Quantum energy of scalar vibrations on the floret pentagonal lattice at T = 1/4

The infinite floret pentagonal lattice has sites A to I in each cell (r₁,r₂). The bonds are A–B, A–D, A–I(0,−1), B–E, B–H(1,−1), C–D, C–F(−1,0), C–H(0,−1), D–H, E–F, E–H, F–G, G–H(1,0), G–I, H–I and their translates, where a bare letter means cell 0. Each site has one displacement u, with mass 1. Bonds have energy ½κ(u − u′)², with κ = 1 on every bond. With ħ and Boltzmann's constant 1, bound W, the excess of the quantum over the classical mean energy per mode.

Bounds are rounded outwards (lower ones down, upper ones up), and the gaps between them come from the printed numbers.

W is the mean of g = T(y coth y − 1), y = 2√x, over the eigenvalues x = ω² of D, the matrix of force constants. As a sum of 2Tx/(x + ν²) over Matsubara frequencies ν, g(x) has derivatives of alternating sign. The absolute entries of D map the site weights (1, 1, 1, 1, 1, 1, 1, 3, 1) to (6, 8, 8, 8, 8, 6, 8, 24, 8), at most 8 times as much, so x ≤ 8.

Summing the squares in a row of Dᵏ gives the diagonal of D²ᵏ.
At A and F, D²: 3² + 3×1² = 12; D⁴: 12² + 3×6² + 6×1² = 258; D⁶: 54² + 3×32² + 3×11² + 3×8² + 15×1² = 6558.
At B, C, D, E, G and I, D²: 3² + 3×1² = 12; D⁴: 12² + 9² + 2×6² + 9×1² = 306; D⁶: 71² + 57² + 2×32² + 3×12² + 3×11² + 3×8² + 15×1² = 11340.
At H, D²: 6² + 6×1² = 42; D⁴: 42² + 6×9² + 12×1² = 2262; D⁶: 306² + 6×71² + 12×11² + 12×1² = 125346; D⁸: 2262² + 6×541² + 12×94² + 6×16² + 6×13² + 6×2² + 18×1² = 6981354.

For k = 0, 1, …, the moments mₖ = ⟨xᵏ⟩ begin 1, 10/3, 46/3, 84, 1538/3, 10060/3, 68834/3, 485096/3. The means of (8 − x)xᵏ begin 14/3, 34/3, 116/3, 478/3, 748, 3882.

A Gauss, Radau or Lobatto rule replaces the spectrum by a few weighted nodes with the same moments up to order K, fixing none, one or both ends of x's range as nodes. The others are the roots of a polynomial that is orthogonal under the weight which vanishes at those ends. The rule integrates a Hermite interpolant of g, whose remainder has one sign, so rules with a node at 0 give lower bounds and the others upper bounds.
K = 1: Lobatto gives (7/12) g(0) + (5/12) g(8), so W ≥ 0.485.
   Gauss gives g(10/3), so W ≤ 0.665.
K = 2: Radau gives (19/69) g(0) + (50/69) g(23/5), so W ≥ 0.596.
   Radau gives (98/117) g(17/7) + (19/117) g(8) ≈ 0.446 + 0.189, so W ≤ 0.635.
K = 3: Lobatto gives (39/232) g(0) + 0.7240 g(58/17) + (101/936) g(8) ≈ 0 + 0.488 + 0.126, so W ≥ 0.614.
   Gauss, from the roots of 19x² − 148x + 202, gives 0.6318 g((74 − 3√182)/19) + 0.3682 g((74 + 3√182)/19) ≈ 0.266 + 0.360, so W ≤ 0.626.
K = 4: Radau, from the roots of 101x² − 947x + 1811, gives (203/1811) g(0) + 0.6500 g(2.676) + 0.2379 g(6.700) ≈ 0 + 0.3707 + 0.2484, so W ≥ 0.6191.
   Radau, from the roots of 39x² − 229x + 233, gives 0.457542 g(1.30951) + 0.46702 g(4.5623) + (203/2691) g(8) ≈ 0.15285 + 0.38221 + 0.08783, so W ≤ 0.6229.
K = 5: Lobatto, from the roots of 699x² − 5212x + 7955, gives 0.07986 g(0) + 0.5418 g(2.141) + 0.31793 g(5.3153) + 0.060429 g(8) ≈ 0 + 0.26322 + 0.28708 + 0.07035, so W ≥ 0.6206.
   Gauss, from the roots of 87x³ − 1030x² + 3229x − 2278, gives 0.33354 g(0.99442) + 0.50788 g(3.6699) + 0.15858 g(7.1747) ≈ 0.08920 + 0.35996 + 0.17275, so W ≤ 0.6220.
K = 6: Radau, from the roots of 469x³ − 6198x² + 23459x − 23854, gives 0.05439 g(0) + 0.413423 g(1.63749) + 0.401652 g(4.22330) + 0.1305395 g(7.354553) ≈ 0 + 0.164347 + 0.312520 + 0.144379, so W ≥ 0.62124.
   Radau, from the roots of 7623x³ − 77538x² + 208289x − 123658, gives 0.268947 g(0.828274) + 0.495255 g(3.17518) + 0.190155 g(6.16813) + 0.045643 g(8) ≈ 0.061743 + 0.318143 + 0.188616 + 0.053140, so W ≤ 0.62165.

Gaps are relative to the last row's midpoint, W ≈ 0.621, and some odd K are skipped.
K | W ≥ | W ≤ | gap/W
6 | 0.62124 | 0.62165 | 0.066%
7 | 0.62134 | 0.62149 | 0.024%
8 | 0.621429 | 0.621465 | 0.0058%
10 | 0.6214417 | 0.6214448 | 0.00050%
12 | 0.62144288 | 0.62144324 | 5.8×10⁻⁵%
These rules and 20 exact moments took 0.2 s. The Wigner–Kirkwood series begins 10/9 − 184/135 + 128/45 − 98432/14175 ≈ −4.351, with growing terms. Over a range of T, K = 8 gives:
T | W ≥ | W ≤
1 | 0.258895 | 0.258896
1/2 | 0.441122 | 0.441123
1/4 | 0.621429 | 0.621465
1/8 | 0.73768 | 0.73854
1/16 | 0.7982 | 0.8007

Taking diagonal elements on I alone, with moments 1, 3, 12, 57, 306, 1800, …, bounds its kinetic energy per coordinate: 0.41655919 ≤ ⟨p²/2m⟩ ≤ 0.41655936, where classically it is 1/8.